Particular solutions in a convex quadrilateral

The vertices are A(0, 0), B(2, 0), C(3, 1) and D(0, 2), anticlockwise. Enclose the lowest eigenvalues of the continuum −∇² with hard walls.

Bounds are rounded outwards (lower ones down, upper ones up), and the relative error ε is rounded up.

In polar coordinates about a corner, with θ = 0 on the next side and continuous across the polygon, write [ν] = J_ν(2.38r) sin νθ. If ν is a multiple of 180°/angle, this vanishes on both adjacent sides. The sum u of the terms below solves −∇²u = 2.38²u exactly, and is fitted to be small on the walls. Every fit starts from an accurate finite-element estimate of the level.

corner | angle | terms | r, θ at (1, 0.8) | value there
A | 90° | 1.88[2] + 0.7[4] + 0.75[6] | 1.281, 38.7° | 0.92649
B | 135° | 1.21[4/3] − 0.61[8/3] + 0.46[4] + 1.12[16/3] | 1.281, 96.3° | 0.68479
C | 63.43° | −0.09[2.838] + 0.23[5.675] | 2.010, 24.1° | −0.00893
D | 71.57° | −1.25[2.515] + 1.08[5.030] | 1.562, 39.8° | −0.59795

side | u at its midpoint, corner by corner | proved bound on its size along the side
AB | −0.0643 + 0.0624 = −0.0019 | 0.015
BC | 0.1648 − 0.1626 = 0.0022 | 0.014
CD | −0.046 + 0.048 = 0.002 | 0.027
DA | −0.092 + 0.097 = 0.005 | 0.032

On the disc of radius 0.8 about (1, 0.8), the angular mean of u is 1.0044 J₀(2.38r), whose square integrates to 1.0044²π×0.8²(J₀² + J₁²), with J₀ = 0.2795 and J₁ = 0.5811 at the rim. So ‖u‖ ≥ 0.918. Then ε = (wall maximum)√area/‖u‖ ≤ 0.032√4/0.918 ≤ 0.070, and Moler–Payne puts a level between 2.38²/(1 ± ε), in [5.29, 6.10]. It is λ₁, since finite elements prove λ₂ ≥ 10.5. Longer sums, with the wavenumber refitted, give:

terms | relative error ε | lower | upper | time
16 | 0.0049 | 5.626 | 5.682 | 70 ms
24 | 9.0×10⁻⁵ | 5.6535 | 5.6546 | 70 ms
32 | 3.3×10⁻⁵ | 5.65386 | 5.65424 | 90 ms
40 | 4.6×10⁻⁷ | 5.6540446 | 5.6540499 | 0.1 s

With one corner left out and all 32 terms placed at the others, ε is 0.014 without B (ν = 4/3), 0.00016 without D (ν = 2.515), 0.00015 without A (ν = 2) and 1.9×10⁻⁵ without C (ν = 2.838).

Higher levels are enclosed in the same way, and numbered by finite-element bounds on their neighbours.

level | the one before ≤ | the next ≥ | ε, 40 terms | enclosure
2 | 5.66 | 16.3 | 5.2×10⁻⁷ | 10.683929 to 10.683942
3 | 10.7 | 18.2 | 1.9×10⁻⁷ | 16.5958479 to 16.5958543
4 | 16.6 | 23.0 | 1.9×10⁻⁶ | 18.498130 to 18.498202